C–D stretches of acetic formic anhydride, deuterated, with 2 quanta

In acetic formic anhydride (SMILES CC(=O)OC=O), with the dihedrals O–C–O–C near 20° and O–C–O–C near 30°, take 3 C–D bonds that share their C atom (with D in place of H), namely those of the CD₃ group, and no other motion. With Δrᵢ a bond's extension and Morse parameters a = (1.91, 1.92, 1.92) Å⁻¹, let xᵢ = aᵢΔrᵢ ∈ ℝ, pᵢ = −i∂/∂xᵢ and yᵢ = 1 − exp(−xᵢ). Masses, angles and B3LYP/def2-SVP force constants, rounded, give in cm⁻¹

H = 35.7p₁² + 36(p₂² + p₃²) − 3.61p₁p₂ − 3.52p₁p₃ − 3.05p₂p₃ + 38000y₁² + 36600y₂² + 36300y₃² + 110y₁y₂ + 140y₁y₃ + 310y₂y₃.

With eigenvalues E₀ ≤ E₁ ≤ … counted by multiplicity, enclose the cluster E₄ to E₉, in which the bonds share 2 quanta. All claims are about this model, not about experiment.

Bounds, including derived ones and the highest Ritz value, are rounded outwards (lower ones down, upper ones up), and the fraction paid for each cross term is rounded up. Percentages come from the printed numbers.

Uncoupled, the Morse levels are 2329.463(v + ½) − 35.7(v + ½)² for bond 1, 2295.735(v + ½) − 36(v + ½)² for bond 2 and 2286.307(v + ½) − 36(v + ½)² for bond 3. In products of those states the cluster's diagonal energies are 7873.9 for |200⟩; 7911.2 for |110⟩; 7901.8 for |101⟩; 7804.8 for |020⟩; 7867.7 for |011⟩; 7786.0 for |002⟩. Moving one quantum gives elements such as ⟨200|H|110⟩ = −74.4, ⟨200|H|101⟩ = −71.7, ⟨110|H|101⟩ = −41.6, ⟨110|H|020⟩ = −74.3 and ⟨110|H|011⟩ = −51.9; for harmonic bonds 1 and 2 with a single quantum it would be −1.805·32.25 + 55/32.25 = −56.5, where 32.25 is the geometric mean of √(38000/35.7) and √(36600/36). The eigenvalues of this block are the usual local-mode estimate, and are not bounds.

To count levels, pay for each cross term out of its two squares (2|ab| ≤ a² + b²). That leaves (0.899, 0.906, 0.907) of the pᵢ² terms and (0.996, 0.993, 0.993) of the yᵢ² terms, so H is at least a sum of Morse oscillators with levels 2204.273(v + ½) − 32.0943(v + ½)² for bond 1, 2177.512(v + ½) − 32.616(v + ½)² for bond 2 and 2169.766(v + ½) − 32.652(v + ½)² for bond 3. It gives E₄ ≥ 7395, which is 265 too low. But it has just 10 states with at most 2 quanta, and the lowest of the others, |003⟩, proves E₁₀ ≥ 9368.9.

That is 1370 above the highest Ritz value in those 10 products, 7999.29, so Temple's inequality, with that Ritz vector's variance, gives E₉ ≥ 7986.48. For the other levels it would divide by spacings inside the cluster. Lehmann's method needs only the outer gap: if (H − λ)(H − 9368.9) is negative on a j-dimensional space, then E_(10−j) > λ. The table gives the distance between Lehmann's and Ritz's bounds before rounding (but with their floating-point margins), for three levels and for the widest in the cluster, which is also given relative to the cluster's spread of 336.

quanta in the basis | functions | E₀ | E₄ | E₉ | widest | widest/spread | time
≤ 2 | 10 | 0.10 | 23 | 13 | 23 | 6.8% | 50 ms
≤ 4 | 35 | 0.00077 | 2.4 | 0.95 | 2.4 | 0.71% | 60 ms
≤ 6 | 84 | 8.2×10⁻⁶ | 0.024 | 0.015 | 0.024 | 0.0071% | 200 ms
≤ 8 | 165 | 3.4×10⁻⁷ | 0.00041 | 0.00026 | 0.00041 | 0.00012% | 500 ms

The best enclosures are 3426.80923 ≤ E₀ ≤ 3426.80924 and the following. The last column is the Ritz state's weight on products with all quanta in one bond, uncertified.

level | enclosure | block's eigenvalue | which is | weight
E₄ | [7659.61785, 7659.61828] | 7667.62 | too high | 0.47
E₅ | [7761.42275, 7761.42307] | 7767.03 | too high | 0.85
E₆ | [7812.08411, 7812.08444] | 7818.02 | too high | 0.78
E₇ | [7913.61985, 7913.62011] | 7917.03 | too high | 0.38
E₈ | [7973.32174, 7973.32197] | 7976.94 | too high | 0.15
E₉ | [7995.26358, 7995.26384] | 7998.90 | too high | 0.36

The same calculation encloses the lower clusters. The lowest 3 levels of a cluster span [172.59, 172.60] with 1 quantum and [152.46, 152.47] with 2. So for these C–D bonds the span provably shrinks from 1 to 2 quanta.

Gaps and ratios use the printed bounds unless stated. Intermediate decimals and uncertified values are each rounded from full precision.